Contact forces on a line: energy bounds for AABB and AAABB with masses 4 : 1

Particles on a continuous line, at zero total momentum, have H = Σpᵢ²/2mᵢ − Σgᵢⱼ δ(xᵢ − xⱼ), with ħ = 1, masses m_A = 4 and m_B = 1, and couplings g_AA = −1, g_AB = 3 and g_BB = 2. Like particles are bosons. Bound the bottom E of the spectrum of AABB and AAABB, and test its stability.

Bounds given as decimals are rounded outwards (lower ones down, upper ones up), and decimal values of ε down. Percentages come from the printed numbers.

Pairs. If the kinetic energy is shared out as Σaᵢⱼpᵢⱼ², with pᵢⱼ conjugate to xᵢ − xⱼ, each attractive pair contributes at least −g²/4a. With μ the reduced mass, the naive a = 1/[2μ(N − 1)], for N particles, drops the pairs' overall motion, and Hall and Post's a = (mᵢ + mⱼ)/(2μΣm) does not. Their optimized version also mixes spectators' momenta into each pᵢⱼ (particles are numbered alphabetically). Percentages are gaps to the best upper bound, relative to its size.
For AABB, the attractive pairs AB and BB get a = (5/24, 1/3) and E ≥ 4 × (−54/5) − 3 = −231/5 (126%), or a = (5/16, 1/5) and E ≥ 4 × (−36/5) − 5 = −169/5 (65%). With p₁₃ = (p₁ − p₃)/2 + (29/312)p₂ + (19/104)p₄ and p₃₄ = (p₃ − p₄)/2, the shares can be a = (0.3771, 0.2968), rounded down, and E ≥ −27.24 (33%).
For AAABB, the attractive pairs AB and BB get a = (5/32, 1/4) and E ≥ 6 × (−72/5) − 4 = −452/5 (213%), or a = (25/112, 1/7) and E ≥ 6 × (−252/25) − 7 = −1687/25 (134%). With p₁₄ = (p₁ − p₄)/2 + (4/69)(p₂ + p₃) + (3/23)p₅ and p₄₅ = (p₄ − p₅)/2, the shares can be a = (0.31944, 0.23823), rounded down, and E ≥ −46.46 (61%).

Orderings. Cut space into the orderings of the particles, and split each contact's g into shares y and y′ for the two orderings that meet there. In one ordering, give the particles numbers u that step up by y from left to right. Completing the squares |∂ᵢΨ + 2mᵢuᵢΨ|², with Σmu shifted to 0, absorbs those shares and leaves the energy ε = −2[Σmu² − (Σmu)²/Σm], so E ≥ min ε. One choice is y = g/2. Another is Barta's, 2mᵢuᵢ = −∂ᵢ ln ψ for ψ = exp(−Σκᵢⱼ|xᵢ − xⱼ|) with κ = μg, and then ε is ψ's local energy. Mirror images are counted together.
For AABB, κ = −2 (AA), 12/5 (AB) and 1 (BB).
ordering | ε for y = g/2 | 2mu from ψ | its ε
AABB | −59/5 | −14/5, −34/5, 19/5, 29/5 | −154/5
ABAB | −261/5 | −14/5, −1, −2, 29/5 | −94/5
ABBA | −65 | −14/5, −1, 1, 14/5 | −74/25
BAAB | −29/4 | −29/5, 2, −2, 29/5 | −866/25
Halving is limited by ABBA, where u = (0, 3/2, 5/2, 4) and E ≥ −2[145/2 − 20²/10] = −65 (218%). Barta's choice is limited by BAAB, and gives E ≥ −866/25 (69%).
For AAABB, κ = −2 (AA), 12/5 (AB) and 1 (BB).
ordering | ε for y = g/2 | 2mu from ψ | its ε
AAABB | −89/7 | −4/5, −24/5, −44/5, 31/5, 41/5 | −1637/25
AABAB | −433/7 | −4/5, −24/5, 7/5, −4, 41/5 | −989/25
AABBA | −545/7 | −4/5, −24/5, 7/5, 17/5, 4/5 | −49/5
ABAAB | −1413/28 | −4/5, −17/5, 0, −4, 41/5 | −1037/25
ABABA | −153 | −4/5, −17/5, 0, 17/5, 4/5 | −293/25
BAAAB | −8 | −41/5, 4, 0, −4, 41/5 | −1781/25
Halving is limited by ABABA, where u = (0, 3/2, 3, 9/2, 6) and E ≥ −2[405/2 − 42²/14] = −153 (430%). Barta's choice is limited by BAAAB, and gives E ≥ −1781/25 (147%).

Best shares. Maximizing min ε, with y + y′ ≥ g at each contact, is a convex problem, whose solution is rounded here. The last column compares its multipliers with the orderings' probabilities in the best one-term trial state, each rounded so that they add up to 1. For AABB:
ordering | y | ε | probability
AABB | −0.5, 2.25, 1 | −22.00 | 0.325 / 0.258
ABAB | 0.46, 0.75, 2.36 | −21.90 | 0.326 / 0.371
ABBA | 0.64, 1, 0.64 | −21.80 | 0.096 / 0.179
BAAB | 2.54, −0.5, 2.54 | −21.98 | 0.253 / 0.192
So E ≥ −22.00, and with six decimals in y, E ≥ −21.94 (7.2%, 0.06 s).
For AAABB:
ordering | y | ε | probability
AAABB | −0.38, −0.5, 2.9, 1 | −33.76 | 0.213 / 0.131
AABAB | −0.5, 1.28, 0.1, 2.96 | −33.52 | 0.207 / 0.190
AABBA | −0.5, 1.52, 1, 0.04 | −33.89 | 0.127 / 0.231
ABAAB | −0.23, 1.72, −0.5, 3.23 | −33.69 | 0.221 / 0.222
ABABA | −0.23, 1.48, 1.48, −0.23 | −33.77 | 0.071 / 0.135
BAAAB | 3.23, −0.5, −0.5, 3.23 | −33.82 | 0.161 / 0.091
So E ≥ −33.89, and with six decimals in y, E ≥ −33.72 (17%, 0.03 s).

Upper bounds. The state exp(−Σ c × gap between neighbours) is continuous if each rate c depends only on the two groups that the gap separates, and an ordering then has weight Π1/c, as does its mirror image.
For AABB, ψ has c = 14/5 (A|ABB), 29/5 (B|AAB), 48/5 (AA|BB) and 19/5 (AB|AB), and the weighted mean of its ε gives E ≤ −15.86. Rates (5.4, 5.2, 8.9, 6.2) give −19.88, and a sum of six such terms gives −20.46 (2.0 s).
For AAABB, ψ has c = 4/5 (A|AABB), 41/5 (B|AAAB), 28/5 (AA|ABB), 21/5 (AB|AAB) and 72/5 (BB|AAA), and the weighted mean of its ε gives E ≤ −15.12. Rates (5.6, 6.8, 9.7, 8.3, 12) give −28.07, and a sum of six such terms gives −28.86 (5.4 s).

Result. The same method bounds the fragments, whose energies are the break-up thresholds. For AABB, −21.94 ≤ E ≤ −20.46. The thresholds obey E(ABB) ≥ −10.46, E(AAB) ≥ −8.32, E(AB) + E(AB) ≥ −7.20 and E(BB) + E(AA) ≥ −1.00, so AABB is stable by at least 10. For AAABB, −33.72 ≤ E ≤ −28.86. The thresholds obey E(AABB) ≥ −21.94, E(AAAB) ≥ −12.85, E(AAB) + E(AB) ≥ −11.92 and E(ABB) + E(AA) ≥ −10.46, and the rest are no lower than the last, so AAABB is stable by at least 6.9.